Sums of squares for the gap of a 4-state chain with a matrix-product ground state

On an infinite chain with the states |0⟩, |1⟩, |2⟩, |3⟩, Ω has amplitudes ⋯A(s₁)A(s₂)⋯, where
A(0) = [[0,0], [0,1]]
A(1) = [[0,0], [1,0]]
A(2) = [[1,1], [0,−1]]
A(3) = [[1,−1], [0,−1]]
In H = Σhᵢ, each h = 3P₁ + 2P₂ + 2P₃ acts on 2 adjacent sites. The P's project on the spans of these orthogonal vectors (squared norms in brackets):
P₁: φ₁ = |10⟩ (1)
P₂: φ₂ = |11⟩ (1)
P₃: φ₃ = |00⟩ + |02⟩ (2); φ₄ = |22⟩ − |33⟩ (2); φ₅ = |01⟩ − |03⟩ − |12⟩ (3); φ₆ = |01⟩ + |03⟩ − |13⟩ (3); φ₇ = |00⟩ − |02⟩ + |20⟩ + |30⟩ (4); φ₈ = |22⟩ − |23⟩ − |32⟩ + |33⟩ (4); φ₉ = 2|20⟩ + |23⟩ − 2|30⟩ − |32⟩ (10); φ₁₀ = |00⟩ − |02⟩ − |20⟩ + 2|21⟩ − |22⟩ − |23⟩ − |30⟩ − 2|31⟩ − |32⟩ − |33⟩ (16); φ₁₁ = 2|01⟩ + 2|12⟩ + 2|13⟩ + 3|21⟩ + 3|31⟩ (30); φ₁₂ = 9|00⟩ − 9|02⟩ + 16|03⟩ − 16|12⟩ + 16|13⟩ − 9|20⟩ − 6|21⟩ + 3|22⟩ + 3|23⟩ − 9|30⟩ + 6|31⟩ + 3|32⟩ + 3|33⟩ (1200)
Bound the bulk gap Δ.

All bounds are rounded outwards (lower ones down, upper ones up). The percentage width comes from the printed bounds, as does the factor after “at least”, which is rounded down.

The entries of A(s₁)A(s₂) give the 2-site states that occur in Ω:
(1,1): |21⟩ + |22⟩ + |23⟩ − |31⟩ + |32⟩ + |33⟩
(1,2): |20⟩ − 2|23⟩ − |30⟩ + 2|32⟩
(2,1): |01⟩ + |12⟩ + |13⟩ − |21⟩ − |31⟩
(2,2): |00⟩ − |02⟩ − |03⟩ + |12⟩ − |13⟩ − |20⟩ + |22⟩ + |23⟩ − |30⟩ + |32⟩ + |33⟩
They span 4 of 16 dimensions. Products of length 1 span all 2×2 matrices and 2 sites have exactly 4 zero-energy states. So on any longer stretch those differ only by their end indices, and Ω is the infinite chain's only one.

The transfer map E(X) = ΣA(s)XA(s)ᵀ is [[2,2], [1,3]] on X₁₁,X₂₂ and −2 on X₁₂ (likewise transposed). From (x + 2)²(x − 1)(x − 4) = 0 its top eigenvalue is λ = 4, with left eigenvector L = diag(1, 2) and right R = diag(1, 1). The next in modulus is −2, so the correlation length is 1.44.

Upper bound. Superpose, with phases zˣ = e^(ikx), the states in which site x has B in place of A, where B(0) = 0, B(1) = e₂₂, B(2) = e₁₂, B(3) = e₁₂ in matrix units eᵢⱼ. A term of H feels only the copies with B under it, and each φ with N ≠ 0 contributes:
φ | N = ⟨φ|BA + zAB⟩ | weight × tr(N†LNR)/‖φ‖²
φ₁ | e₂₂ | 6
φ₂ | e₂₁ | 4
φ₅ | e₂₂ | 4/3
φ₆ | e₂₂ | 4/3
φ₇ | 2e₁₂ | 2
φ₁₀ | 2e₁₂ | 1/2
φ₁₁ | 6e₁₁ − 4e₂₂ | 68/15
φ₁₂ | −30e₁₂ | 3/2
The sum 106/5, over λ²tr(LR) = 48, is the energy per site: 53/120 at k = π. Copies 0,1,2,3 sites apart overlap by 1/3, −1/6, 1/12, −1/24, and the Fourier sum of all overlaps is the squared norm per site, 1. So Δ ≤ 53/120. The single mode Σₓe^(ikx)(Oₓ − ⟨O⟩)Ω with O = |2⟩⟨2| and k = π gives 91/60. Optimizing B on 1, 2, 3, 4 sites (12, 48, 192, 768 parameters, 3 s) gives Δ ≤ 0.400001, 0.400001, 0.400001, 0.400001 at k = π.

A short certificate, checked exactly, is M = {h₁,h₂} + ΣᵢΣ_P aᵢ(P) g(P) Pᵢ ≥ 0, where h = Σg(P) P:
P | g | a₁, a₂ | g − Σa
P₁ | 3 | 4/3, 19/15 | 2/5
P₂ | 2 | 2/3, 14/15 | 2/5
P₃ | 2 | 4/5, 4/5 | 2/5
The anticommutators have total weight 1 at distance 1, as in H², and farther terms commute and have products ≥ 0. So the translates of M add up to at most H² − (2/5)H, and Δ ≥ 2/5.

Lower bounds. Let εₘ be the least nonzero level of m consecutive terms with open ends. Terms more than 1 apart commute, so their products are ≥ 0, and ‖h‖ ≤ 3. Squaring the block and adding its translates, as Knabe did, then gives Δ ≥ (mεₘ − 3)/(m − 1), which no length below makes positive. More flexibly, a semidefinite program makes Σᵢⱼhᵢhⱼ/(m − |i − j|) − γΣhᵢ/m + Y⊗1 − 1⊗Y ≥ 0 on the block, where Y acts on the excited states of m − 1 terms, within each class of strings that they connect. Over all translates Y cancels and only distant products are missing, so H² ≥ γH and Δ ≥ γ.
m | largest matrix | εₘ ≥ | unknowns in Y | γ | seconds
2 | 62 | 6/5 | 57 | 0.399999 | 0.06
3 | 254 | 0.8686 | – | not run | 0.03

At m = 2, setting Y = 0 costs under 0.1% of γ.
The best trial state puts ≈0, ≈0, 100% of its energy in P₁, P₂, P₃.

So 2/5 ≤ Δ ≤ 0.400001, a width of under 0.001% of the upper bound. The level ε₃ exceeds Δ by a factor of at least 2.1. A ring of 7 sites has gap 0.558 (uncertified), but these bounds are for the infinite chain.